Bounds on two electrons on five charges 3/2 (regular pentagon, R = 1.5 bohr) carried over from other molecules

Two electrons move in the continuum around fixed point charges: X(1), X(2), X(3), X(4) and X(5) go round a regular pentagon of side R, where R = 1.5. In atomic units Ĥ = h₁ + h₂ + 1/r₁₂, with h = −∇²/2 − (3/2)/r_X(1) − (3/2)/r_X(2) − (3/2)/r_X(3) − (3/2)/r_X(4) − (3/2)/r_X(5). Energies omit the Coulomb energy among the centres, 5·(9/4)/1.5 + 5·(9/4)/2.427 ≈ 12.135. The point group is D5h, with X(1) at (1.28, 0, 0) and the others placed by symmetry. How well do certified results for other charges and sizes bound the energy E of its lowest singlet and triplet, with no new integral?

Bounds are rounded outwards (lower ones down, upper ones up), with L/κ and its weighted sum rounded down and the cost of missing charge up. Percentages come from the printed numbers.

Let another molecule have the certified lower bound L, and fit on some of these centres when enlarged κ times. Scaling gives κT − ΣZ/r + 1/r₁₂ ≥ L/κ with its charges Z, where T is the kinetic energy. Averaging over equivalent placings shares those charges out. From a library of solved molecules of comparable charge and size, a linear program picks some, with weights w that use no more repulsion than Ĥ has (Σw ≤ 1), and leave a share t = 1 − Σwκ ≥ 0 of T. If charges totalling z are missing once w is rounded down, they and tT are bounded like a hydrogenic atom, which costs z²/t for singlets and 5z²/(8t) for triplets. Then E is at least Σ wL/κ less that cost. Each row names a molecule, its charges and the centres that it is put on, and κ is the first two centres' distance here over that in the molecule (rounded up if irrational). The linear program is run with molecules of up to two, four and then five centres, and a run is left out if it closes under a tenth of the remaining gap to the direct upper bound below.

singlets of diatomics | L | κ | Z at X(1) | L/κ | w
Li₂⁴⁺ (3, 3) on X(1), X(3) | −10.670 | 2.427051/3 ≈ 0.80902 | 1.2 | −13.189 | 0.722
B₂⁸⁺ (5, 5) on X(1), X(3) | −29.508 | 2.427051/2 ≈ 1.21353 | 2 | −24.316 | 0.083
C₂¹⁰⁺ (6, 6) on X(1), X(3) | −43.354 | 2.427051/1.5 ≈ 1.61804 | 2.4 | −26.795 | 0.194
weighted sum |  | 0.99873519 | 1.498 | −16.7390 | 0.999

With z = 5·0.002 and t = 0.00126481, E ≥ −16.7390 − 0.0791 = −16.8181.

singlets of up to five centres | L | κ | Z at X(1) | L/κ | w
H₅³⁺ (1, 1, 1, 1, 1) on X(1), X(2), X(3), X(4), X(5) | −6.172 | 1.5/1.25 = 1.2 | 1 | −5.144 | 1/18
H₅³⁺ (1, 1, 1, 1, 1) on X(1), X(2), X(3), X(4), X(5) | −4.369 | 1.5/2 = 0.75 | 1 | −5.826 | 4/9
He₅⁸⁺ (2, 2, 2, 2, 2) on X(1), X(2), X(3), X(4), X(5) | −15.520 | 1.5/1.25 = 1.2 | 2 | −12.934 | 0.5
weighted sum |  | 1 | 1.5 | −9.3422 | 1

No charge is missing, so E ≥ −9.3422. From above, the library's best singlet trial function for this shape, that of He₅⁸⁺ (2, 2, 2, 2, 2) on X(1), X(2), X(3), X(4), X(5), with κ = 1.2, has T ≤ 3.508, 1/r₁₂ ≤ 0.810 and Σ1/r ≥ 1.983 at X(1)/X(2)/X(3)/X(4)/X(5), so E ≤ 3.508/1.2² + (0.810 − 7.5·1.983)/1.2 ≤ −9.282.

triplets of diatomics | L | κ | Z at X(1) | L/κ | w
Li₂⁴⁺ (3, 3) on X(1), X(3) | −10.670 | 2.427051/3 ≈ 0.80902 | 1.2 | −13.189 | 0.662
B₂⁸⁺ (5, 5) on X(1), X(3) | −29.508 | 2.427051/2 ≈ 1.21353 | 2 | −24.316 | 0.262
C₂¹⁰⁺ (6, 6) on X(1), X(3) | −44.837 | 2.427051/1.25 ≈ 1.94165 | 2.4 | −23.093 | 0.074
weighted sum |  | 0.9971982 | 1.496 | −16.8108 | 0.998

With z = 5·0.004 and t = 0.0028018, E ≥ −16.8108 − 0.0893 = −16.9001.

triplets of up to five centres | L | κ | Z at X(1) | L/κ | w
H₅³⁺ (1, 1, 1, 1, 1) on X(1), X(2), X(3), X(4), X(5) | −5.483 | 1.5/1.25 = 1.2 | 1 | −4.570 | 1/18
H₅³⁺ (1, 1, 1, 1, 1) on X(1), X(2), X(3), X(4), X(5) | −4.099 | 1.5/2 = 0.75 | 1 | −5.466 | 4/9
He₅⁸⁺ (2, 2, 2, 2, 2) on X(1), X(2), X(3), X(4), X(5) | −14.732 | 1.5/1.25 = 1.2 | 2 | −12.277 | 0.5
weighted sum |  | 1 | 1.5 | −8.8218 | 1

No charge is missing, so E ≥ −8.8218. From above, the library's best triplet trial function for this shape, that of He₅⁸⁺ (2, 2, 2, 2, 2) on X(1), X(2), X(3), X(4), X(5), with κ = 1.2, has T ≤ 4.624, 1/r₁₂ ≤ 0.614 and Σ1/r ≥ 1.996 at X(1)/X(2)/X(3)/X(4)/X(5), so E ≤ 4.624/1.2² + (0.614 − 7.5·1.996)/1.2 ≤ −8.752.

Solving this system directly shows the losses. In brackets is each bound's distance from the direct upper bound, relative to the ionization energy (the ion's ground energy, from a separate trial function, less this level's upper bound: −5.010 + 9.304 = 4.294 for ¹A₁′, −5.010 + 8.777 = 3.767 for ³E₁′):

spin | direct enclosure | direct, without electron repulsion | carried lower bounds | carried upper bound
singlet | [−9.3044331, −9.3044219] | −10.020 (17%) | −16.8181 (175%), −9.3422 (0.88%) | −9.282 (0.52%)
triplet | [−8.7776333, −8.7776040] | −9.292 (14%) | −16.9001 (216%), −8.8218 (1.2%) | −8.752 (0.68%)

The carried bounds alone put the triplet at least 0.4602 above the singlet.